Closed-walk bounds for the Kitaev model on a modulated square-octagon lattice, K = (1, 3, 2, 3)

Spins 1/2, with their three Pauli matrices Γ, sit on an infinite square-octagon lattice with a periodic pattern of couplings. Its 2D cell has four sites (A1, A2, B, C), and C(−1,0) is C shifted by (−1,0) cells. Each cell's six bonds form four symmetry classes:
class 1, K₁ = 1: A1–B, A2–B (making three-site paths)
class 2, K₂ = 3: B–C(−1,0) (making dimers)
class 3, K₃ = 2: A1–C, A2–C (making three-site paths)
class 4, K₄ = 3: A1–A2(0,1) (making dimers)
A site uses a different Γ for each of its bonds in H = Σ K ΓᵢΓⱼ. Bound the ground-state energy per site, e, without assuming a flux sector.

Bounds are rounded outwards (lower ones down, upper ones up), and any percentage after “over” down. Gaps come from the printed bounds.

Kitaev's mapping turns H into free Majorana fermions with conserved bond signs uᵢⱼ = −uⱼᵢ = ±1. For the best signs, e = −⟨|ε|⟩/2, averaged over the eigenvalues ε of Mᵢⱼ = iKuᵢⱼ. Row sums show |ε| ≤ 7. The moments μₙ = ⟨εⁿ⟩ count closed walks, and odd loops cancel against their reverses. Let w₁, w₂ be the mean product of iu around these loops, from −1 (π flux) to 1:
w₁: A1–B–A2–C, one square a cell
w₂: A1–C–B(1,0)–A1(1,0)–A2(1,1)–B(1,1)–C(0,1)–A2(0,1), one octagon a cell
With ΣK² = 14 at A1, 11 at B and 17 at C,
  μ₂ = 14
  μ₄ = 303 + 8w₁
  μ₆ = 15151/2 + 552w₁
  μ₈ = 202257 + 25952w₁ + 1296w₂

Cauchy–Schwarz gives e ≥ −√μ₂/2 ≥ −1.8709. An even polynomial that touches t = |ε| from above at 2 and 5 uses more:
  5900 + 2211t² − 68t⁴ + t⁶ − 6860t = (t − 2)²(t − 5)²(59 + 14t + t²) ≥ 0.
Averaging gives 6860⟨|ε|⟩ ≤ 47651/2 + 8w₁, which is at most 47667/2, at w₁ = 1. So e ≥ −47667/27440 > −1.7372.

For a trial sector, take u = 1 along each bond as listed, but −1 on A2–B, repeated in every cell. Then w₁ = −1 and w₂ = −1, and this sector has μ₄ = 295 and μ₆ = 14047/2. Hölder's inequality gives e ≤ −√(μ₂³/μ₄)/2 ≤ −1.5249, and polynomials under |ε| of degree 8, 12, 16 and 60 give −1.6615, −1.7008, −1.7116 and −1.7198. An uncertified band sum is −1.7199.

Any even polynomial above |ε| on [0, 7] bounds e from below once every loop is given its worst flux. A linear program picks one of each degree, and Sturm's theorem checks it. The last two columns describe the uncertified optimum, and like the gap they use the loop relations.
degree | loop types | e ≥ | with loop relations | relative gap to −1.7198 | touches at t | w₁, w₂
2 | 0 | −1.8709 | −1.8709 | 8.8% | 3.7 | –
4 | 1 | −1.8080 | −1.8080 | 5.1% | 3.3, 7.0 | −1
6 | 1 | −1.7352 | −1.7352 | 0.90% | 2.2, 5.0 | −1.00
8 | 2 | −1.7311 | −1.7311 | 0.66% | 2.1, 4.9, 7.0 | −1, −1
10 | 6 | −1.7240 | −1.7240 | 0.24% | 1.8, 4.0, 5.1 | −1, −1
12 | 10 | −1.7233 | −1.7233 | 0.20% | 1.8, 3.8, 5.1, 7.0 | −1, −1
14 | 20 | −1.7220 | −1.7210 | 0.070% | 1.6, 2.9, 4.6, 5.2 | −0.99, −0.99
16 | 52 | −1.7219 | −1.7208 | 0.058% | 1.5, 2.7, 4.5, 5.2, 7.0 | −1, −1
18 | 123 | −1.7217 | −1.7203 | 0.029% | 1.4, 2.5, 4.1, 4.8, 5.3 | −1.00, −1.00
The 8748 loop relations at degree 18 are among the linear inequalities that follow when two loops' signs fix that of a third.

The best lower bound is the table's entry for degree 18 with loop relations, from a separate polynomial that isn't printed. So −1.7203 ≤ e ≤ −1.7198. At degree 18 with the loop relations, w₁ ≥ −0.83 would force e ≥ −1.7197, so over 91% of those squares have π flux; and w₂ ≥ −0.91 would force e ≥ −1.7197, so over 95% of those octagons have π flux.